Moment bounds for two spin-3/2 ions bridged by a radical ligand

The cluster has seven orbitals and seven electrons, with model parameters in eV:
- ions A and B: orbitals d₁, d₂ and d₃ at ε = −5.5; U = 3, J = 0.5
- ligand L: orbital π at ε = −0.5; U = 3
Each atom has Σ εᵢnᵢ + U Σ nᵢ↑nᵢ↓, plus Kanamori's (U − 5J/2)nᵢnⱼ − 2J Sᵢ·Sⱼ + J(c†ᵢ↑c†ᵢ↓cⱼ↓cⱼ↑ + h.c.) for each pair of its orbitals. The hopping −t Σσ (c†ᵢσ cⱼσ + h.c.) has t = 0.3 for A(d₁)–L(π), B(d₁)–L(π) and A(d₁)–B(d₁).

E(S) is this finite model's lowest energy with total spin S, measured from −24.5 eV, the rounded minimum without hopping. Do high-degree operators on single atoms or bilinears between atoms give the better lower bound?

Bounds are rounded outwards (lower ones down, upper ones up, after a tiny safety margin that can shift even round values). Gaps and percentages come from the printed numbers, and those marked ≤ are rounded up.

Writing n(s) for n electrons with spin s, the interacting atoms have these lowest energies at and near their fillings:
- A and B: 2(0) at −8.5; 2(1) at −9.5; 3(1/2) at −10.5; 3(3/2) at −12; 4(0) at −9.5; 4(1) at −10.5
- L: 0(0) at 0; 1(1/2) at −0.5; 2(0) at 2

Without hopping, a lowest state has 3(3/2) on A, 1(1/2) on L and 3(3/2) on B, at −12 − 0.5 − 12. With it, numerical eigenvectors give E(1/2) ≤ −0.15018, E(3/2) ≤ −0.15713, E(5/2) ≤ −0.15808 and E(7/2) ≤ 0.0001. For certified lower bounds we minimize ⟨H⟩ over symmetric moments that make ⟨X†Y⟩ positive semidefinite for X and Y in one list for the whole cluster, in a state annihilated by Σnᵢ − 7, by the total Sᶻ − S and S⁺, and by operators that lead to an impossible sector. The list always has 1, c, c† and the bilinears within each atom.

One route adds the bilinears between atoms, which gives the D, Q and G conditions. The other makes each interacting atom's density matrix positive, and adds the spin-½ parts of its cubic operators c†cc and quintic ones c†c†ccc, with adjoints, in which just one orbital, a hopping one, appears an odd number of times. For example, with A's orbitals numbered in order, the commutator of c₁↑ with that atom's energy is −5.5c₁↑ + 3n₁↓c₁↑ + 1.5n₂↑c₁↑ + 2n₂↓c₁↑ − 0.5S⁻₂c₁↓ + 0.5c†₁↓c₂↓c₂↑ + 1.5n₃↑c₁↑ + 2n₃↓c₁↑ − 0.5S⁻₃c₁↓ + 0.5c†₁↓c₃↓c₃↑. Spin dressing adds Sᶻc↑ + S⁻c↓, with an ion's spin and another atom's hopping electron.

constraints | moments for each S | seconds | E(1/2) ≥ | E(3/2) ≥ | E(5/2) ≥ | gap/|E(5/2)|
atomic density matrices | 90, 90, 90 | 0.4 | −0.901 | −0.892 | −0.617 | 290%
those + cubic | 136, 136, 136 | 0.6 | −0.2413 | −0.2274 | −0.1692 | 7.0%
those + cubic + quintic | 386, 386, 386 | 2.7 | −0.2379 | −0.2246 | −0.1684 | 6.5%
DQG | 96, 96, 96 | 0.6 | −0.1804 | −0.1789 | −0.15809 | ≤0.01%
DQG + atomic density matrices | 134, 134, 134 | 0.9 | −0.1803 | −0.1779 | −0.15809 | ≤0.01%
both routes | 412, 412, 412 | 3.2 | −0.1763 | −0.1727 | −0.15809 | ≤0.01%
both + spin dressing | 529, 529, 529 | 4.7 | −0.1576 | −0.1628 | −0.15809 | ≤0.01%

For the sextet, which hopping takes down to −0.158 eV, DQG ends within 0.01 meV, while the atomic route leaves 10.32 meV. The trial states put the quartet 0.95 meV above the sextet, but the best bracket on E(3/2) is 5.67 meV wide, so the table doesn't prove that order. These are some uncertified optimal moments for S = 5/2, each rounded on its own, where a hop is Σσ (c†c + h.c.).

mean of | first row | with cubic | DQG | last row | trial state, symmetrized
electrons in A(d₁) | 1.000 | 1.027 | 1.027 | 1.027 | 1.027
electrons in A(d₂) | 1.000 | 1.000 | 1.000 | 1.000 | 1.000
electrons in L(π) | 1.000 | 0.947 | 0.946 | 0.946 | 0.946
spin squared on A | 3.655 | 3.679 | 3.685 | 3.685 | 3.685
hop A(d₁)–L(π) | 1.155 | 0.508 | 0.511 | 0.511 | 0.511
hop A(d₁)–B(d₁) | 0.064 | 0.129 | 0.054 | 0.054 | 0.054
spin product of A and B | 1.312 | 1.767 | 2.194 | 2.194 | 2.194

Scaling every hopping changes the comparison as follows.

S | factor | E(S) ≤ | with cubic | gap | DQG | gap
1/2 | 0.25 | −0.0096 | −0.0155 | 61% | −0.0119 | 24%
1/2 | 0.5 | −0.0383 | −0.0617 | 61% | −0.0470 | 23%
1/2 | 2 | −0.5623 | −0.859 | 53% | −0.6467 | 15%
1/2 | 4 | −1.8699 | −2.481 | 33% | −2.023 | 8.2%
3/2 | 0.25 | −0.0098 | −0.0142 | 45% | −0.0114 | 16%
3/2 | 0.5 | −0.0393 | −0.0570 | 45% | −0.0456 | 16%
3/2 | 2 | −0.5995 | −0.829 | 38% | −0.6550 | 9.3%
3/2 | 4 | −1.9747 | −2.440 | 24% | −2.0530 | 4.0%
5/2 | 0.25 | −0.009392 | −0.01000 | 6.5% | −0.009394 | ≤0.03%
5/2 | 0.5 | −0.038345 | −0.0411 | 7.2% | −0.038346 | ≤0.01%
5/2 | 2 | −0.62740 | −0.6557 | 4.5% | −0.62741 | ≤0.01%
5/2 | 4 | −2.06916 | −2.1115 | 2.0% | −2.06917 | ≤0.01%